Casimir inequalities for the spin-½ Heisenberg comb

Each cell n ∈ ℤ has spins aₙ and bₙ of length ½ (ħ = 1), and

H = Σₙ [−aₙ·aₙ₊₁ + aₙ·bₙ].

Bound the ground-state energy per cell, e, in exact rationals by adding angular momenta.

Bounds and percentage ranges are rounded outwards (lower ends down, upper ends up). The gap and percentages come from the printed bounds.

Averaged over n, let x = ⟨aₙ·aₙ₊₁⟩ and y = ⟨aₙ·bₙ⟩, so that e = −x + y. A block here is two groups of spins, with one coupling inside each and one between them. The pairs in a group of total length A add up to [A(A + 1) − Σs(s + 1)]/2, and groups of lengths A ≥ B have a scalar product in [−B(A + 1), AB]. A block's lowest level is a linear inequality on the means, and a linear program combines these.

Single bonds give x ≤ 1/4 and y ≥ −3/4, so e ≥ −1/4 − 3/4 = −1. Such blocks of three, four, five or six gain nothing in x and y alone.

All two-group blocks of up to six among seven consecutive spins (ordered a₁, b₁, a₂, …), with 10 unknowns, stay at −1.

From above, take products of blocks in which two groups at full length are coupled to their least total spin. The projection theorem gives the moments, and a bond between blocks has their product. Periods of 1, 2, 3 and 4 cells were searched.
- Single spins, repeated every cell: point a₁ up and b₁ down. Then x = 1/4 and y = −1/4, so e ≤ −1/2 = −0.5.
- Pairs, repeated every cell: couple a₁ with b₁ to a singlet, so that ⟨a₁·b₁⟩ = −3/4. Then x = 0 and y = −3/4, so e ≤ −3/4 = −0.75.
- Up to five spins: nothing lower was found.

Numerically, weighted clusters of 13 spins certify e ≥ −0.82260 (1 s for the best cluster tried), and a matrix-product state of bond dimension 32 certifies e ≤ −0.82213 (0.3 s). The gap between the rational bounds −1 and −3/4 is 0.250, about 30% of |e| ≈ 0.82213. By the numerical bounds, the rational lower bound's own error is 70 to 72% of that gap.

The matrix-product state has x = 0.126 and y = −0.696 (uncertified). Its excess over −1 is the sum of each inequality's slack times its multiplier:

inequality | slack | multiplier | product
x ≤ 1/4 | 0.124 | 1 | 0.124
y ≥ −3/4 | 0.054 | 1 | 0.054

These products, from the rounded means, add up to 0.178.